Lowest level of a quantum-well structure with 100 meV barriers

In this cross-section the outer rectangles reach to infinity. The inner columns are 5, 8 and 4 nm wide, and the inner rows, from the top, 4 and 8 nm high.

  1   [2]   3    4    5
  6   [7]   8   [9] [10]
 11  [12] [13] [14]  15
 16   17   18   19   20

Brackets mark the well material, with V = 0 and effective mass m = 0.06. Elsewhere V = 100 meV and m = 0.067. Bound the lowest level E of −∇·c∇ + V in the plane, where c = (38.1/m) meV·nm², and its binding energy below the continuum of the quantum wells. Where is the coarse lower bound's slack?

Bounds, including those on the binding energy, are rounded outwards (lower ones down, upper ones up). Gaps and binding energies come from the printed bounds.

In meV and nm, c = 635.0 in the well and 568.7 outside. Motion along any one column or row costs at least that line's one-dimensional lowest level ε.

line | well widths | ε ≥
column 1, 6, 11, 16 | no well | 100
column 2, 7, 12, 17 | unbounded | 0
column 3, 8, 13, 18 | 8 nm | 33.8
column 4, 9, 14, 19 | 12 nm | 20.5
column 5, 10, 15, 20 | 4 nm | 62.8
row 1, 2, 3, 4, 5 | 5 nm | 53.3
row 6, 7, 8, 9, 10 | 5 nm and unbounded | 0
row 11, 12, 13, 14, 15 | 17 nm | 12.4
row 16, 17, 18, 19, 20 | no well | 100

The outermost lines put the continuum's edge between 53.3366 and 53.3367. With ε as the potential along the other axis, and the smaller c throughout, the adiabatic bound is E ≥ 32.4 by columns and 24.6 by rows. Hard walls around a 17×8 nm rectangle give E ≤ 635.0×353π²/18496 ≤ 119.7, too high to show binding.

Hersch's method gives each shared border its own number p, and adds p∫ψ² over that border to the energy on one side and −p∫ψ² on the other, which changes nothing in total. Each rectangle then separates into intervals with these Robin coefficients at their ends (c∂ψ/∂n + pψ = 0), and E is at least the lowest rectangle's level. The table gives each interval's two coefficients and its ground state, with rounded constants and coordinates measured within the rectangle, and adds up the exact levels, each rounded down.

rectangle | x ends: ground state | y ends: ground state | level ≥
1 | (open, −174): exp(0.306x) | (−63, open): exp(−0.111y) | 100 − 53.3 − 7.0 = 39.7
2 | (174, 136): cos(0.283x − 0.77) | (−84, open): exp(−0.132y) | 50.9 − 11.2 = 39.7
3 | (−136, −56): cosh(0.257(8−x) − 0.40) | (−113, open): exp(−0.199y) | 100 − 37.7 − 22.5 = 39.8
4 | (56, 44): cos(0.204x − 0.45) | (−218, open): exp(−0.383y) | 100 + 23.5 − 83.6 = 39.9
5 | (−44, open): exp(−0.0774x) | (−180, open): exp(−0.317y) | 100 − 3.5 − 57.0 = 39.5
6 | (open, −196): exp(0.345x) | (−20, 63): cos(0.117y + 0.29) | 100 − 67.6 + 7.7 = 40.1
7 | (196, 70): cos(0.257x − 0.88) | (−60, 84): sinh(0.0539(4−y) + 0.43) | 41.8 − 1.9 = 39.9
8 | (−70, −47): cosh(0.174(8−x) − 0.52) | (−151, 113): cosh(0.275(4−y) + 0.91) | 100 − 17.3 − 43.1 = 39.6
9 | (47, 84): cos(0.218x − 0.33) | (−71, 218): sin(0.122(4−y) + 0.34) | 30.2 + 9.4 = 39.6
10 | (−84, open): exp(−0.132x) | (65, 180): cos(0.283y − 0.35) | −11.2 + 50.9 = 39.7
11 | (open, −204): exp(0.359x) | (127, 20): cos(0.151y − 0.98) | 100 − 73.2 + 12.9 = 39.7
12 | (204, −28): sin(0.167x + 0.48) | (193, 60): sin(0.186y + 0.55) | 17.6 + 22.0 = 39.6
13 | (28, 44): cos(0.114x − 0.37) | (202, 151): cos(0.222y − 0.96) | 8.2 + 31.4 = 39.6
14 | (−44, 176): sin(0.160(4−x) + 0.52) | (194, 71): sin(0.192y + 0.56) | 16.1 + 23.4 = 39.5
15 | (−176, open): exp(−0.310x) | (112, −65): sinh(0.100y + 0.56) | 100 − 54.5 − 5.8 = 39.7
16 | (open, −134): exp(0.236x) | (open, −127): exp(0.223y) | 100 − 31.6 − 28.4 = 40.0
17 | (134, −46): sin(0.0971x + 0.39) | (open, −193): exp(0.339y) | 100 + 5.3 − 65.6 = 39.7
18 | (46, 57): cos(0.142x − 0.52) | (open, −202): exp(0.355y) | 100 + 11.4 − 71.8 = 39.6
19 | (−57, 147): sin(0.106(4−x) + 0.39) | (open, −194): exp(0.341y) | 100 + 6.3 − 66.2 = 40.1
20 | (−147, open): exp(−0.259x) | (open, −112): exp(0.197y) | 100 − 38.1 − 22.1 = 39.8

Hence E ≥ 39.5, set by rectangles 5 and 14. Subdividing tightens this. Each row below uses the optimal p on its grid for the lower bound, and Rayleigh–Ritz with piecewise biquadratic functions for the upper one. Those end in exponential tails.

parts per inner side | per open side | numbers p | lower | upper | gap/binding | time
1 | 1 | 31 | 39.71 | 40.98 | 9.7% | 10 ms
2 | 2 | 142 | 40.03 | 40.40 | 2.8% | 30 ms
4 | 4 | 604 | 40.170 | 40.235 | 0.50% | 0.2 s
8 | 8 | 2488 | 40.208 | 40.224 | 0.12% | 0.3 s
16 | 17 | 10676 | 40.2191 | 40.2228 | 0.028% | 1.6 s

It binds by 13.1138 to 13.1176 meV (the table divides by the first), where the adiabatic bound allows 21.0 and the certificate 13.9.

With undivided rectangles, the best p makes all 20 levels equal, and their Lagrange multipliers act as probabilities. On the best trial state the 20 inequalities have a total slack of 40.2228 − 39.71 ≈ 0.51. The shares, uncertified, are:

rectangle | multiplier | trial probability | slack
13 | 42.1% | 42.5% | 12.2%
12 | 15.7% | 16.5% | 10.5%
14 | 10.9% | 10.8% | 10.5%
8 | 5.4% | 5.8% | 14.6%
7 | 5.4% | 5.1% | 7.3%
18 | 3.2% | 3.2% | 0.4%
9 | 3.0% | 2.8% | 7.3%
2 | 3.1% | 2.7% | 1.1%
15 | 2.0% | 2.0% | 15.7%
11 | 1.6% | 1.7% | 0.5%
10 | 2.2% | 1.6% | 7.3%
3 | 1.1% | 1.2% | 6.4%
17 | 1.0% | 1.1% | 0.4%
19 | 0.7% | 0.7% | 0.3%
6 | 0.8% | 0.7% | 0.3%
1 | 0.6% | 0.5% | 0.2%
4 | 0.3% | 0.4% | 1.3%
5 | 0.5% | 0.3% | 1.3%
16 | 0.2% | 0.2% | 1.1%
20 | 0.2% | 0.2% | 1.3%